Stability against breakup of charges (+4, −1, −1, −1) of masses (2, 1, 1, 1) in a plane

Four point charges move in a continuous plane, with H = Σ pᵢ²/2mᵢ + Σᵢ<ⱼ qᵢqⱼ/rᵢⱼ and ħ = 1. Particles 1 to 4 have charges +4, −1, −1, −1 and masses 2, 1, 1, 1. E is the bottom of the spectrum, at zero total momentum. No exclusion principle is imposed, as if identical particles were bosons or all had different internal states. Labels such as 12 name groups of particles. Is there a bound state, and by how much?

All bounds are rounded outwards (lower ones down, upper ones up). Percentages come from the printed numbers and, except the first trial function's, are rounded down.

By the HVZ theorem the continuum starts at the lowest breakup into two fragments. A trial energy proves binding only against lower bounds on those. A fragment with no attraction counts as 0, and a pair with attraction −g/r and ν = 1/mᵢ + 1/mⱼ has −2g²/ν. Triples are bounded below by a verified local energy (Barta) or by their pairs. Upper bounds come from Gaussians or from their own breakups. Rounded outwards:
12, 13, 14: g = 4, ν = 1.5, energy [−21.334, −21.333]
123, 124, 134: [−37.237, −37.153], at least 74% below its pair 12

The breakups, up to symmetry, are:
fragments | their charges | energy
123 + 4 | +2, −1 | [−37.237, −37.153]
12 + 34 | +3, −2 | [−21.334, −21.333]
234 + 1 | −3, +4 | 0
The lowest is 123 + 4. If the lowest breakup has oppositely charged fragments, their 1/r tail binds them. Here every breakup is of that type. So the system is bound whatever a trial function gives.

A first trial function is exp(−Σ aᵢⱼrᵢⱼ²), with a₁₂ = a₁₃ = a₁₄ = 7.6 and the rest zero. Its kinetic energy is Σaν ≈ (3 × 7.6 × 1.5) ≈ 34.2. Each ⟨1/r⟩ is √(2π/Ω), where Ω is the pair's resistance in a network of conductances aᵢⱼ: Ω₁₂ = Ω₁₃ = Ω₁₄ = 0.1316, Ω₂₃ = Ω₂₄ = Ω₃₄ = 0.2632. The potential energy is −12 × 6.910 + 3 × 4.886 ≈ −68.3. The total, about −34.1, is 8.4% short of −37.237.

Sums of such Gaussians, symmetrized and with every aᵢⱼ locally optimized as a random search adds terms, under a growing cap on their widths, give in ball arithmetic the upper bounds U. Margins are relative, and rounded down.
Gaussians | U | margin below −37.237 | below −37.153 (no proof) | seconds
1 | −41.5 | 11.4% | 11.7% | 0.03
3 | −47.2 | 26.7% | 27.0% | 0.08
8 | −47.7 | 28.0% | 28.3% | 0.3
20 | −47.864 | 28.5% | 28.8% | 1.2
60 | −47.875 | 28.5% | 28.8% | 2.8
200 | −47.875 | 28.5% | 28.8% | 10

U first passes −37.237 with one Gaussian. The system is bound, by at least 10.6. A separate splitting of H into triples gives E ≥ −48.60, so the binding energy is at most 11.5.

In the last trial state (⟨1/r⟩ is rounded so as to raise the energy, and ⟨r⟩ is uncertified):
pairs | qᵢqⱼ | ⟨1/r⟩ | ⟨r⟩ | ⟨r⟩ of the pair alone
12, 13, 14 | −4 | 9.3150 | 0.224 | 0.188
23, 24, 34 | +1 | 5.3431 | 0.319 | –